Sturmian bounds for H₇⁶⁺ as a piece of the simple cubic lattice

Nuclei 1–7, each of charge 1, are fixed at (0,1,0), (1,0,0), (1,1,0), (1,1,1), (1,1,2), (1,2,2) and (2,1,2), in units of 3. An electron in ℝ³, at distances r₁, …, r₇ from them, has H = −½Δ − 1/r₁ − … − 1/r₇ in atomic units. We enclose its ground energy E.

Bounds are rounded outwards (lower ones down, upper ones up), and the ratios Mv/v up for E's lower bound and down for its upper one. Gaps and percentages of −E come from the printed bounds.

The point group C₂h makes the sites within {1,2,6,7} and {3,5} equivalent. The table gives the distances Rᵢⱼ, the potential of the other charges Zⱼ, and ⟨H⟩ (rounded up) in each nucleus's own 1s orbital. Distances, overlaps and matrices are shown rounded, but used unrounded.
site | to 1 | to 2 | to 3 | to 4 | to 5 | to 6 | to 7 | Σ Zⱼ/Rᵢⱼ | 1s energy
1 | 0 | 4.24 | 3 | 4.24 | 6.71 | 7.35 | 8.49 | 1.21 | −1.70
3 | 3 | 3 | 0 | 3 | 6 | 6.71 | 6.71 | 1.46 | −1.95
4 | 4.24 | 4.24 | 3 | 0 | 3 | 4.24 | 4.24 | 1.61 | −2.10
Site 4 gives E ≤ −2.10, and merging all 7 units of charge gives E ≥ −24.5.

In the inner product of −½Δ + k²/2, k/rᵢ = Σₙ Pᵢₙ/n, where Pᵢₙ projects on the n² Sturmians of shell n about site i (hydrogen orbitals, all with exponent k). So H ≥ −k²/2 exactly when K = Σ ZᵢPᵢₙ/n is at most k (Birman–Schwinger). Past shell N, replacing 1/n by 1/(N+1) raises K and gives a lower bound on E, while replacing it by 0 gives an upper bound. As Σₙ Pᵢₙ = 1, either leaves a finite matrix.

For N = 1, K ≤ 3.5 + ½Σ ZᵢPᵢ₁, and that sum's nonzero eigenvalues are those of Mᵢⱼ = S(Rᵢⱼ)Zⱼ, with the overlap S(R) = (1+kR)e^(−kR). For a positive v, the top one lies between the least and greatest (Mv)ᵢ/vᵢ (Collatz–Wielandt). At k = 4.1, S(3) = 6.1×10⁻⁵ and the rest are under 0.0005. With v = 1 the greatest ratio is 1.001. So K ≤ 3.5 + 1.001/2 ≤ 4.1, and E ≥ −8.405.
For the upper bound, K ≥ Σ ZᵢPᵢ₁. At k = 1.25, S(3) = 0.112, S(4.24) = 0.031, S(6) = 0.0047, S(6.71) = 0.0021, S(7.35) = 0.0010 and the rest are under 0.0005. Here are M, with its columns summed over equivalent sites, and a v:
M | 1,2,6,7 | 3,5 | 4 | v | Mv/v
1 | 1.033 | 0.114 | 0.031 | 2 | 1.250
3 | 0.228 | 1.005 | 0.112 | 3 | 1.268
4 | 0.125 | 0.223 | 1 | 3 | 1.307
So K reaches 1.250 ≥ 1.25, and E ≤ −0.78125.

More shells, with k tuned, give these bounds in interval arithmetic. Only functions invariant under C₂h are needed, as the ground state is positive.
N | functions | tail 7/(N+1) | lower | upper | gap/(−E) | time
1 | 3 | 7/2 | −8.01 | −0.79 | 335% | 20 ms
2 | 11 | 7/3 | −4.51 | −1.06 | 160% | 20 ms
3 | 30 | 7/4 | −3.16 | −1.37 | 83% | 20 ms
4 | 60 | 7/5 | −2.58 | −1.62 | 45% | 20 ms
6 | 175 | 1 | −2.25 | −1.99 | 12% | 50 ms
8 | 384 | 7/9 | −2.187 | −2.120 | 3.1% | 0.1 s
12 | 1196 | 7/13 | −2.169 | −2.151 | 0.84% | 1.5 s
14 | 1855 | 7/15 | −2.166 | −2.155 | 0.51% | 3.6 s
From N = 8 to 14 the gap falls like N^−3.2. The upper bound passes site 4's −2.10 by N = 8. An uncertified Ritz calculation in 301 Gaussians gives −2.162.

A cut only misprices the weight beyond it. Here, uncertified, are the N = 14 trial state's weights ⟨Pᵢₙ⟩ in percent, the Gaussians' ⟨1/rᵢ⟩ = −∂E/∂Zᵢ, and the same derivative of the N = 2 lower bound.
site | n=1 | 2 | 3 | 4 | 5 | 6 | 7 | n>7 | ⟨1/rᵢ⟩ | at N=2
1 | 0.7 | 2.2 | 7.1 | 16.0 | 22.1 | 20.3 | 14.5 | 17.1 | 0.248 | 1.12
3 | 8.9 | 11.4 | 16.2 | 21.2 | 19.5 | 10.7 | 4.5 | 7.6 | 0.411 | 1.49
4 | 42.2 | 26.9 | 14.2 | 9.8 | 4.8 | 0.5 | 0.7 | 0.9 | 0.809 | 1.50
So ⟨−½Δ⟩ ≈ −2.162 + 4×0.248 + 2×0.411 + 0.809 ≈ 0.46. Cutting only some sites from 8 shells to 2 drops the lower bound from −2.187 to −3.490 for {1,2,6,7} (60% of −E), −2.508 for {3,5} (15%) and −2.254 for {4} (3.1%).

Changing the charge of {3,5}, at N = 8:
charge | E
0.25 | [−1.642, −1.597]
0.5 | [−1.813, −1.766]
0.75 | [−1.990, −1.940]
1 | [−2.187, −2.120]
1.25 | [−2.46, −2.31]
1.5 | [−2.90, −2.52]
E is concave in it, with slope −2⟨1/r₃⟩. So the chords from 1 to 0.25 and 1.25 prove 0.31 ≤ ⟨1/r₃⟩ ≤ 0.680.